Barta bounds for the 2pπ level of OH⁸⁺ at R = 0.6

An electron in ℝ³ has H = −½Δ − 8/r_A − 1/r_B in atomic units, with A and B fixed 0.6 apart. With ξ = (r_A+r_B)/0.6 and η = (r_B−r_A)/0.6, 2pπ is ρe^(iφ)f(ξ)g(η), in cylindrical ρ and φ, where f has no node and g has no node. We enclose its energy E without any integral.

Bounds are rounded outwards (lower ones down, upper ones up). Gaps come from the printed bounds.

The atomic ψ = ρe^(iφ)exp(−4r_A) has Hψ/ψ = −8 − 1/r_B, which has no floor. With both cusps, ρe^(iφ)exp(−4r_A − (1/2)r_B) has Hψ/ψ = −65/8 − 2cos θ, where AB subtends θ at the electron, so −81/8 ≤ E ≤ −49/8.

For E = −(50/9)p², 2r_Ar_B(H−E) acts on fg as the sum of
X = −(ξ²−1)∂² − 4ξ∂ + p²(ξ²−1) − 5.4ξ and Y = −(1−η²)∂² + 4η∂ + p²(1−η²) − 4.2η.
X's lowest eigenvalue α and Y's lowest β grow with p and cancel at 2pπ, so α + β ≥ 0 at some p proves E ≥ −(50/9)p². By Barta's inequality they lie within the ranges of Xf/f and Yg/g for positive trial functions.

From below, take p = 1.305, t = (ξ−1)/(ξ+1) in [0,1), and f = (ξ+1)^(0.07) e^(−1.305ξ)h(t). Then Xf/f has the term (2.61×2.07 − 5.4)ξ ≥ 0.0027, and the rest is −0.3227 − 0.0749t − [t(1−t)²h″ + (2 − 7.08t − 0.14t²)h′]/h. Put h = exp(∫v dt) with v = 0.01. That makes the rest
−0.3427 − 0.0042t + 0.0016t² − 0.0001t³,
which runs from −0.3427 at t = 0 to −0.3454 at 1. Adding the ξ term's 0.0027, α ≥ −0.343.
Put g = exp(∫v dη) with v = 1.06 + 0.11η. Then Yg/g = 1.7030 − 4.2η − 1.7030η² − (1−η²)(1.2336 + 0.2332η + 0.0121η²) + 4η(1.06 + 0.11η)
= 0.4694 − 0.1932η − 0.0415η² + 0.2332η³ + 0.0121η⁴,
whose turning and end values are 0.4000 at η = −1, 0.5275 at −0.48, 0.3903 at 0.58 and 0.4800 at 1. So β ≥ 0.390, α + β ≥ 0.047, and E ≥ −(50/9)(1.305)² ≥ −9.47. Here and below, coefficients are shown rounded, but each step and value uses the exact ones.

From above, take p = 1.293, and f = (ξ+1)^(0.088) e^(−1.293ξ)h(t). Then Xf/f has the term (2.586×2.088 − 5.4)ξ ≤ −0.000432, and the rest is −0.4036 − 0.0957t − [t(1−t)²h″ + (2 − 6.996t − 0.176t²)h′]/h. Put h = exp(∫v dt) with v = 0.013. That makes the rest
−0.4296 − 0.0050t + 0.0026t² − 0.0002t³,
which runs from −0.4296 at t = 0 to −0.4321 at 1. Adding the ξ term's −0.000432, α ≤ −0.430.
Put g = exp(∫v dη) with v = 1.097 + 0.057η. Then Yg/g = 1.6718 − 4.2η − 1.6718η² − (1−η²)(1.2604 + 0.1251η + 0.0032η²) + 4η(1.097 + 0.057η)
= 0.4114 + 0.0629η − 0.1867η² + 0.1251η³ + 0.0032η⁴,
whose turning and end values are 0.0400 at η = −1, 0.4176 at 0.22, 0.4074 at 0.75 and 0.4160 at 1. So β ≤ 0.418, α + β ≤ −0.012, and E ≤ −(50/9)(1.293)² ≤ −9.288.

At p = 1.305, α's floor −0.343 becomes −0.40 without the coefficient 0.01. At p = 1.305, β's floor 0.390 becomes −3.76 without the coefficient 1.06 and −0.04 without the coefficient 0.11. Without (ξ+1)^(0.07), Xf/f would fall like −0.18ξ and give no bound.

Tuning p and the polynomials in the two exponents, of the listed degrees in t and η, gives these bounds on E. It starts from a fit to the finite-difference results below. The slack is how far the floors lie under α and β at the true p.
degrees | lower | upper | gap/(−E) | slack under α, β | time
0, 0 | −23.6 | −4.1 | 209% | 0.07, 5 | 3 ms
0, 1 | −10.13 | −9.20 | 10% | 0.07, 0.4 | 20 ms
1, 2 | −9.380 | −9.308 | 0.77% | 4×10⁻⁵, 0.03 | 50 ms
1, 3 | −9.336 | −9.325 | 0.12% | 4×10⁻⁵, 0.005 | 50 ms
2, 4 | −9.32876 | −9.32793 | 0.0089% | <10⁻⁶, 0.0003 | 60 ms
3, 6 | −9.3282739 | −9.3282674 | 7.0×10⁻⁵% | <10⁻⁶, 1×10⁻⁶ | 70 ms

Finite differences, uncertified, give E ≈ −9.32827 and α = −β ≈ −0.4098. At degree 2, the best Yg/g touches its floor at −1.00 (weight 0.11) and 0.52 (weight 0.89), the weights being the Lagrange multipliers of the search for the highest floor. As a distribution these have ⟨η⟩ = 0.35 and ⟨η²⟩ = 0.35, against the true 0.39 and 0.29.